Random isotopes in a harmonic square-kagome lattice: the zero-point energy

Atoms of mass 1 on the infinite square-kagome lattice (a square array of squares of A sites, whose facing sides form triangles with a shared tip B) have one displacement x each. An A site (2/3 of all) has 2 square bonds and 2 tip bonds, and a B site has 4 tip bonds. A bond costs ½K(x_i − x_j)², with K = 1 (square) and 3 (tip). Independently, with probability 1/5, each atom has its mass multiplied by 1/9.
Bound the quantum ground-state energy per atom, e, with ħ = 1.

Bounds and ranges, including those in percent, are rounded outwards (lower ends down, upper ends up). Gaps and other percentages come from the printed bounds.

Let ξ = 1 or 9 be the factor on an atom's inverse mass, so that ξ_k = ⟨ξᵏ⟩ = 2.6, 17, 146.6, 1313. With D the force-constant matrix in mass-weighted coordinates, e = ½ tr √D per atom. This is 1.4438 to 1.4439 if every ξ = 1, and 4.3314 to 4.3317 if every ξ = 9. It is jointly concave in the ξ's and, as a trace norm, jointly convex in their square roots. By Jensen's inequality, the uniform crystal with ξ = 2.6 gives e ≤ 2.329, and that with ξ = 1.96 = ⟨√ξ⟩² gives e ≥ 2.021. The latter is also the energy of two pure domains, up to rounding.

At most μ₀ = 1 mode per atom can have ω > 0. The moments μ_k = tr Dᵏ per atom are sums over closed walks on the atoms. Staying has the weight 8/m on A and 12/m on B, and stepping along a bond −K/m. Using one atom j times brings a factor ξ_j:
μ₁ = (28/3)ξ₁ = 364/15
μ₂ = (272/3)ξ₂ + (76/3)ξ₁² = 128444/75
μ₃ = (2752/3)ξ₃ + 752ξ₁ξ₂ − 36ξ₁³ = 62657524/375
μ₄ = (28928/3)ξ₄ + (30976/3)ξ₁ξ₃ + 4996ξ₂² − (1144/3)ξ₁²ξ₂ + (4/3)ξ₁⁴ ≈ 1.799651×10⁷

Now 2e sums ω over the modes, and μ_k sums ω²ᵏ. By Hölder's inequality, e ≤ ½√(μ₀μ₁) ≤ 2.4631 and e ≥ ½√(μ₁³/μ₂) ≥ 1.4443. Polynomials that are nonnegative for ω ≥ 0 and have no odd power beyond ω, summed over the modes, do better:
(ω − 3)²(ω − 10)²(ω² + 26ω + 199) = ω⁶ − 248ω⁴ + 26191ω² − 131820ω + 179100 ≥ 0, so 263640e ≤ 179100μ₀ + 26191μ₁ − 248μ₂ + μ₃, or e ≤ 2.1129.
ω(ω − 5)²(ω − 11)²(311ω³ + 9952ω² + 110801ω + 450560) = 311ω⁸ − 93837ω⁶ + 9560501ω⁴ − 457812575ω² + 1362944000ω ≥ 0, so 2725888000e ≥ 457812575μ₁ − 9560501μ₂ + 93837μ₃ − 311μ₄, or e ≥ 1.7676.

Such polynomials with n double roots need the moments up to μ_2n, and the best roots are Gauss nodes. The moments are exact, from an expansion in the fluctuations of ξ with the listed number of terms.
n | μ_2n/μ_(2n−1) | terms | e ≥ | e ≤ | gap/upper bound | seconds from n − 1 to n
2 | 108 | 186 | 1.778 | 2.112 | 16% | 0.003
3 | 118 | 937 | 1.949 | 2.071 | 5.9% | 0.006
4 | 123 | 4523 | 1.976 | 2.057 | 3.9% | 0.01
5 | 126 | 20728 | 1.997 | 2.046 | 2.4% | 0.07
6 | 128 | 93224 | 2.0122 | 2.0421 | 1.5% | 0.3
8 | 131 | 1854704 | 2.0227 | 2.0386 | 0.78% | 9
In all, 2.0227 ≤ e ≤ 2.0386.

The random mixture lies 0.06% to 0.86% above two pure domains, so zero-point motion strictly favours demixing. At other probabilities, with n = 7 or the domains for the lower bound:
probability | μ₁ | μ₂ | e ≥ | e ≤ | excess over domains
0.1 | 16.8 | 898.08 | 1.7325 (domains) | 1.7451 | at most 0.73%
0.25 | 28 | 2132 | 2.1668 | 2.1874 | 0.04% to 1.01%
0.5 | 140/3 | 13052/3 | 2.8952 | 2.9152 | 0.2% to 1.0%
0.75 | 196/3 | 6772 | 3.6171 | 3.6315 | 0.2% to 0.7%
0.9 | 1148/15 | 8322.08 | 4.0444 | 4.0543 | 0.03% to 0.29%